Weighted clusters for the spin-1/2 J–Q model on the square lattice, Q = 0.5

Spins 1/2 sit on the infinite square lattice. Its 2D cell has one site (A), and A(1,0) is A shifted by (1,0) cells. Each cell's two bonds are equivalent, with J = 1: A–A(1,0), A–A(0,1).
H = Σ J Sᵢ·Sⱼ − Q Σ R counts each bond once, with Q = 0.5 and ħ = 1. Each cell has a term R on the ring A–A(0,1)–A(1,1)–A(1,0). On a ring 1–2–3–4, R = Π₁₂Π₃₄ + Π₁₄Π₂₃, with the singlet projector Πᵢⱼ = 1/4 − Sᵢ·Sⱼ. Bound the ground-state energy per site, e.

Bounds are rounded outwards (lower ones down, upper ones up). Unless stated otherwise, gaps and percentages come from the printed numbers.

Let c be the mean of ⟨S·S⟩ over the bonds and r that of ⟨R⟩ over the rings. Then e = 2c − 0.5 r. One bond has S·S = −3/4, 1/4 at total spin 0, 1, with levels −0.75, 0.25. R lies between 0 and 3/2. Term by term, e ≥ −3 × 0.75 = −2.2500.

Any state bounds e from above. These repeat a unit along the given cell vectors, perhaps with commuting or disjoint gates on top, so that interval arithmetic can evaluate them on the infinite lattice.
optimized unit | repeated by | e ≤
two unentangled spins | (1,1) (1,−1) | −0.75 + 10⁻⁶
one 16-site cluster | (4,0) (0,4) | −0.9836
one 16-site cluster joined by three 4-site gates | (4,0) (0,4) | −1.0410

For Anderson's cluster bound, spread one cell's total couplings, 2 for c and −0.5 for r, over the matching terms in a cluster, to make an operator W. Averaged over its symmetry copies, ⟨W⟩ = e in the ground state, so e ≥ λ for its lowest eigenvalue λ. The weights can be tuned, and other terms added with weights that cancel over equivalent places, since neither changes that average. These are six of 36 clusters tried with tuned weights, each the best trade-off of bound and simplicity in its size range, except IV, picked as a weaker contrast:
I, a square with two of its eight neighbours: A, A(1,0), A(1,1), A(0,1), A(−1,1), A(0,2)
II, a square with four of its eight neighbours: A, A(1,0), A(1,1), A(0,1), A(−1,0), A(1,2), A(−1,1), A(0,2)
III, A with its four neighbours and six further sites: A, A(−1,0), A(1,0), A(0,1), A(0,−1), A(−1,1), A(−1,−1), A(1,1), A(1,−1), A(0,2), A(0,−2)
IV, a bond with its six neighbours and four further sites: A, A(1,0), A(−1,0), A(2,0), A(−2,0), A(3,0), A(−3,0), A(4,0), A(0,1), A(0,−1), A(1,1), A(1,−1)
V, A with its four neighbours and eight further sites: A, A(1,0), A(−1,0), A(0,1), A(0,−1), A(1,1), A(1,−1), A(−1,1), A(−1,−1), A(2,0), A(−2,0), A(0,2), A(0,−2)
VI, a bond with its six neighbours and eight further sites: A, A(1,0), A(−1,0), A(2,0), A(0,1), A(0,−1), A(1,1), A(1,−1), A(−1,1), A(−1,−1), A(2,1), A(2,−1), A(0,2), A(0,−2), A(1,2), A(1,−2)

The table has certified lower bounds on e, with the number of free weights in brackets. The gap is from a row's best bound to the best trial state's energy, relative to 0.9785, that state's depth below the infinite-temperature energy −0.0625.
cluster | sites | bonds | equal weights | tuned weights | added pair terms | added four-site terms | gap | seconds
I | 6 | 6 | −1.4690 | −1.2051 (2) | −1.1925 (5) | −1.1889 (10) | 15% | <0.1
II | 8 | 10 | −1.3992 | −1.1837 (5) | −1.1716 (12) | −1.1667 (74) | 13% | 0.3
III | 11 | 14 | −1.2110 | −1.1517 (4) | −1.1143 (12) | −1.1074 (115) | 6.8% | 6
IV | 12 | 13 | −1.4524 | −1.1791 (5) | −1.1500 (16) | −1.1363 (149) | 9.7% | 20
V | 13 | 16 | −1.1617 | −1.1313 (2) | −1.1055 (8) | −1.1021 (85) | 6.2% | 13
VI | 16 | 23 | −1.2223 | −1.1235 (9) | −1.1028 (29) | not run | 6.3% | 22
On V, tuned weights close 25% of the gap from −1.1617, added pair terms 21% and added four-site terms 2.8%. The 11 sites of III beat the 12 of IV by 0.0289.

Number the sites of V from 1 to 13. Each row's terms share its weight evenly.
for | terms | equal weight | mean in a ground state of that W | tuned weight
c | 1–2, 1–3, 1–4, 1–5 | 0.5 | −0.338 | 1.2
c | 2–6, 2–7, 3–8, 3–9, 4–6, 4–8, 5–7, 5–9 | 1 | −0.397 | 0.2
c | 2–10, 3–11, 4–12, 5–13 | 0.5 | −0.247 | 0.6
r | 1–4–6–2, 3–8–4–1, 5–1–2–7, 9–3–1–5 | −0.5 | 0.945 | −0.5
Equal weights let c be −0.397 on 2–6 but −0.247 on the equivalent 2–10. Tuning gives these two terms the weights 0.025 and 0.15, and both means become −0.349 in a mixture of the tuned W's lowest states. For total Sᶻ = 1/2, 3/2, 5/2, 7/2, 9/2, W's lowest levels are −1.1315, −1.1315, −1.1315, −0.8845, −0.5968, and no other sector goes below the least of them. With these rounded weights, interval Cholesky factorization proves W ≥ −1.1316, so e ≥ −1.1316. The table's −1.1313 comes from a separate certificate, with the weights tuned to seven decimals.

That optimum still tells apart operators that the lattice makes equivalent. Added terms equalize the sets (a), (b) and (c) in turn, each the best of up to four tried, using five of the six further free weights.
set | added terms | mean just before its turn | weight
(a) | S·S on 1–6, 1–7, 1–8, 1–9 | 0.187 | −0.435
(a) | S·S on 2–4, 2–5, 3–4, 3–5 | 0.198 | −0.015
(a) | S·S on 6–10, 6–12, 7–10, 7–13, 8–11, 8–12, 9–11, 9–13 | 0.233 | 0.45
(b) | S·S on 1–10, 1–11, 1–12, 1–13 | 0.163 | −0.325
(b) | S·S on 2–3, 4–5 | 0.177 | 0.145
(b) | S·S on 6–7, 6–8, 7–9, 8–9 | 0.223 | 0.18
(c) | S·S on 6–9, 7–8 | 0.185 | −0.038
(c) | S·S on 10–12, 10–13, 11–12, 11–13 | 0.205 | 0.038
The four earlier weights are now 1.361, 0.107, 0.532, −0.5. With this rounding, W ≥ −1.1058, so e ≥ −1.1058, a gain of 0.0258. With unrounded weights, the three steps bring 60.7%, 37.6% and 1.7% of the gain. The table's −1.1055 comes from a separate certificate, with all eight free weights tuned to seven decimals.

The best lower bound is the table's entry for V with added four-site terms, whose certificate isn't printed. So −1.1021 ≤ e ≤ −1.0410, which is 0.2910 to 0.3521 below the unentangled state's −0.75. Diagonalizing 18 sites with periods (3,3) (3,−3) gives an uncertified −1.0960.
uncertified mean | optimum of cluster V | best trial state | difference × coefficient in e
c | −0.3420 | −0.3282 | 0.0276
r | 0.8361 | 0.7692 | 0.0335
The last column adds up to 0.0611, which is cluster V's gap.

Retuning cluster V, without added terms, at other values of Q gives these bounds, beside its uncertified means:
Q | e ≥ | c | r
−0.1 | −0.6272 | −0.35 | 0.79
0.1 | −0.7902 | −0.35 | 0.83
0.3 | −0.9592 | −0.35 | 0.85
0.7 | −1.3052 | −0.35 | 0.87
0.9 | −1.4802 | −0.35 | 0.88
1.3 | −1.8323 | −0.34 | 0.88
Used as a trial state at another Q, the original ground state has energy e + (−r)(Q − 0.5), which can't be below that row's bound. Since e ≤ −1.0410, Q = 1.3 gives r ≤ (−1.8323 + 1.0410)/(−0.8) ≤ 0.990 and Q = −0.1 gives r ≥ (−0.6272 + 1.0410)/0.6 ≥ 0.689.